Frustrating spins 1 on a doubly bridged pair of tetrahedra

All 8 sites have spin s = 1. H = Σ J Sᵢ·Sⱼ over 14 bonds:
J = 4 on 3–6, 4–5
J = 3 on 1–4, 2–4, 3–4, 5–6, 6–7, 6–8
J = x on 1–2, 1–3, 2–3, 5–7, 5–8, 7–8
As x rises from 0, bound the first point x* at which the ground state's total spin changes.

Bounds are rounded outwards (lower ones down, upper ones up), and the intercepts and slopes of the states' lines are rounded up. Percentages come from the printed bounds.

Write H = A + xB. For x ≤ 0, Lieb–Mattis applies to the sublattices {1,2,3,5,7,8} and {4,6}, of spins 6×1 = 6 and 2×1 = 2, so S = 4. Let E be the lowest energy with S = 4, and F that of the other 8 sectors. Certified diagonalization (<0.1 s) gives, at x = 0:
S | multiplets | energy ≥ | slope ⟨B⟩ ≤
0 | 91 | −24.718 | 0.190
1 | 232 | −26.831 | 1.867
2 | 280 | −28.750 | 3.210
3 | 238 | −30.538 | 4.495
4 | 154 | −32.216 | 5.757
5 | 76 | −21.267 | 5.704
6 | 28 | −8.151 | 5.670
7 | 7 | 7.553 | 5.760
The one sector left out has energy ≥ 25.999.

Split B into solvable pieces, with S(…) summing spins:
  0.5 S(1,2,3)² ≥ 0; likewise S(5,7,8)²
Subtract the squares' s(s+1) terms, 3×2 = 6. So B ≥ −6. By Weyl, F ≥ −30.538 − 6x while E's state at x = 0 gives E ≤ −32.215 + 5.757x, so x* ≥ 1.677/11.757 ≥ 0.142.

E and F are concave, so they lie above their chords and below their states' lines ⟨A⟩ + x⟨B⟩. The spin holds while one of E's lines is under F's chords, and has changed once one of F's lines is under E's chords. A coarse scan first finds the spin changed at x = 1.5, so start there.
x = 1.5: E ≥ −23.734 with line −31.989 + 5.504x, and F ≥ −27.121 (S = 0) with line −21.12 − 3.999x.
  −32.215 + 5.757x minus F's chord is −1.677 at 0 and 3.5415 at 1.5, so x* ≥ 1.5×1.677/5.2185 ≥ 0.48.
  −21.12 − 3.999x minus E's chord is 11.096 at 0 and −3.3845 at 1.5, so x* ≤ 1.5×11.096/14.4805 ≤ 1.15.
x = 1: E ≥ −26.519 with line −32.141 + 5.624x, and F ≥ −26.57 (S = 2) with line −26.299 − 0.269x.
  −32.141 + 5.624x minus F's chord is −1.603 at 0 and 0.053 at 1, so x* ≥ 1×1.603/1.656 ≥ 0.967.
  −26.299 − 0.269x minus E's chord is 5.917 at 0 and −0.049 at 1, so x* ≤ 1×5.917/5.966 ≤ 0.992.
x = 0.98: E ≥ −26.6306 with line −32.1448 + 5.6269x, and F ≥ −26.6205 (S = 3) with line −30.0476 + 3.4972x.
  [0, 0.98] is safe: at worst, at 0.98, −26.630 < −26.621.
  −32.1448 + 5.6269x minus F's chord is −0.009938 at 0.98 and 0.0521 at 1, so x* ≥ 0.98 + 0.02×0.009938/0.062038 ≥ 0.9832.
  −30.0476 + 3.4972x minus E's chord is 0.010256 at 0.98 and −0.0314 at 1, so x* ≤ 0.98 + 0.02×0.010256/0.041656 ≤ 0.9850.

So 0.9832 ≤ x* ≤ 0.9850. The width is 0.18% of the lower end, and Weyl's bound reached 14% of that end. To first order in x, S = 3 would cross at (−30.538 + 32.216)/(5.757 − 4.495) ≈ 1.33. Classical spins start to cant near 1.00. Further diagonalization finds a ground state with S = 3 at x = 0.987; S = 0 at x = 1.5, 3, 4.5, 6, 9, 15 and 30.